Consistent marginals for the spin-(3/2, ½) XXZ two-leg ladder with single-ion anisotropy

Each cell n ∈ ℤ has spins aₙ and bₙ of lengths 3/2 and ½ (ħ = 1), and

H = Σₙ [aˣₙaˣₙ₊₁ + aʸₙaʸₙ₊₁ + bˣₙbˣₙ₊₁ + bʸₙbʸₙ₊₁ − 0.5 (aᶻₙaᶻₙ₊₁ + bᶻₙbᶻₙ₊₁) − 0.75 (aˣₙbˣₙ + aʸₙbʸₙ) + 0.375 aᶻₙbᶻₙ − (aᶻₙ)²].

Bound the ground-state energy per cell, e, by requiring a cluster's density matrix to look translation invariant.

Gaps and percentages come from the printed, rounded numbers, unless stated otherwise.

On the consecutive sites a₁, b₁, a₂, b₂, a₃ (written a₁…a₃), sharing each term equally among its copies gives

K = (1/2) (aˣ₁aˣ₂ + aʸ₁aʸ₂ + aˣ₂aˣ₃ + aʸ₂aʸ₃) + bˣ₁bˣ₂ + bʸ₁bʸ₂ − (1/4) (aᶻ₁aᶻ₂ + aᶻ₂aᶻ₃) − (1/2) bᶻ₁bᶻ₂ − (3/8) (aˣ₁bˣ₁ + aʸ₁bʸ₁ + aˣ₂bˣ₂ + aʸ₂bʸ₂) + (3/16) (aᶻ₁bᶻ₁ + aᶻ₂bᶻ₂) − (1/3) [(aᶻ₁)² + (aᶻ₂)² + (aᶻ₃)²],

whose translates add up to H. The lowest sectors of K begin at −4.0826 for total Sᶻ = ±½ (46 states), −4.082 for ±3/2 (38), −4.063 for ±5/2 (25) and −4.0836 for ±7/2 (13). So e ≥ −4.0836 (bounds are verified and rounded outwards). Averaged over translations, the true state has the same reduced density matrix (marginal) on a₁b₁a₂ and a₂b₂a₃, and minimizing ⟨K⟩ under that condition raises the bound to −4.0575. To see what matters, each row below requires one more operator to have the same mean on all its copies in the cluster. Each was picked for its gain and simplicity, from up to 13 tried at that step.

operator | copies' means in the previous optimal density matrix | e ≥ | part of the full gain so far | lost if only this row is dropped (from unrounded values)
(aᶻₙ)² | 1.83, 1.80, 2.09 | −4.0701 | 52% | 36%
(aₙ·aₙ₊₁)² | 7.88, 8.63 | −4.06761 | 61% | 4%
aˣₙbˣₙ + aʸₙbʸₙ | 0.849, 0.831 | −4.0663 | 66% | 1%
bˣₙaˣₙ₊₁ + bʸₙaʸₙ₊₁ | −0.754, −0.732 | −4.0651 | 71% | 15%
aˣₙaˣₙ₊₁ + aʸₙaʸₙ₊₁ | −2.296, −2.309 | −4.0648 | 72% | 10%
aᶻₙaᶻₙ₊₁ | −0.056, −0.039 | −4.0638 | 76% | 7%
aᶻₙbᶻₙ | −0.209, −0.182 | −4.0622 | 82% | 6%

The multipliers of these conditions add terms that cancel between translates. Rounded, they give the certificate

K′ = 0.94 (aˣ₁aˣ₂ + aʸ₁aʸ₂) + 0.06 (aˣ₂aˣ₃ + aʸ₂aʸ₃) + bˣ₁bˣ₂ + bʸ₁bʸ₂ − 0.4 aᶻ₁aᶻ₂ − 0.1 aᶻ₂aᶻ₃ − 0.5 bᶻ₁bᶻ₂ − 0.26 (aˣ₁bˣ₁ + aʸ₁bʸ₁) − 0.49 (aˣ₂bˣ₂ + aʸ₂bʸ₂) + 0.06 aᶻ₁bᶻ₁ + 0.315 aᶻ₂bᶻ₂ − 0.435 (aᶻ₁)² − 0.46 (aᶻ₂)² − 0.105 (aᶻ₃)² + 0.015 (a₁·a₂)² − 0.015 (a₂·a₃)² − 0.275 (bˣ₁aˣ₂ + bʸ₁aʸ₂) + 0.275 (bˣ₂aˣ₃ + bʸ₂aʸ₃).

The lowest sectors of K′ begin at −4.062 for total Sᶻ = ±½, −4.057 for ±3/2, −4.040 for ±5/2 and −4.06363 for ±7/2. So e ≥ −4.0637. The last row's −4.0622 uses the multipliers before rounding, and the full −4.0575 uses all the conditions, in separate certificates.

Matrix-product states of bond dimension χ give e ≤ −4.022 (χ = 2), −4.027 (χ = 4), −4.029 (χ = 8) and −4.030 (χ = 16 to 32). The best product state found has −3.9420, so the correlation energy is about 0.0880. The table's three lower bounds impose no condition, equal means for the terms of H, and equal marginals. The gap from the third to −4.030 is given relative to the correlation energy.

best cluster tried of each length | states | no condition | terms of H | marginals | gap | time
a₁…b₂ | 64 | −4.117 | −4.117 | −4.117 | 99% | 0.4 s
a₁…a₃ | 256 | −4.0836 | −4.0663 | −4.0575 | 31% | 0.3 s
a₁…b₃ | 512 | −4.078 | −4.060 | −4.056 | 30% | 0.6 s
b₁…b₄ | 1024 | −4.077 | −4.057 | −4.048 | 20% | 4 s

Hence −4.048 ≤ e ≤ −4.030. The lower bound comes from the marginals on b₁…b₄, by a separate certificate that is not printed. On b₁…b₄, operators outside H close 33% of the gap left at −4.057.

uncertified mean (a selection) | optimum on 5 spins | on 7 | trial state
aˣₙaˣₙ₊₁ + aʸₙaʸₙ₊₁ | −2.347 | −2.327 | −2.111
bˣₙbˣₙ₊₁ + bʸₙbʸₙ₊₁ | −0.262 | −0.247 | −0.244
aᶻₙaᶻₙ₊₁ | −0.290 | −0.268 | −0.037
bᶻₙbᶻₙ₊₁ | −0.021 | −0.008 | −0.009
aˣₙbˣₙ + aʸₙbʸₙ | 0.837 | 0.839 | 0.814
aᶻₙbᶻₙ | −0.154 | −0.150 | −0.162
(aᶻₙ)² | 0.918 | 0.926 | 1.027
(aₙ·aₙ₊₁)² | 8.545 | 8.376 | 7.351

The optimum has entropy 1.26 bits on a₁…a₃ but 2.20 on a₁b₁a₂, a drop that no translation-invariant state can have. On b₁…b₄ the drop is 0.72 bits.

With coefficient g on O = (aᶻₙ)², equal marginals within a₁…b₃ and freshly optimized trial states with χ ≤ 16 give:

g | e ≥ | e ≤ | product state | gap | ⟨O⟩ at the optimum | in the trial state
−0.25 | −3.458 | −3.373 | −3.257 | 73% | 0.709 | 0.761
−0.5 | −3.642 | −3.571 | −3.467 | 68% | 0.765 | 0.829
−1 | −4.056 | −4.030 | −3.9420 | 30% | 0.897 | 1.027
−1.5 | −5.035 | −5.017 | −4.919 | 18% | 2.127 | 2.167
−2 | −6.1205 | −6.1137 | −6.0348 | 8.6% | 2.199 | 2.210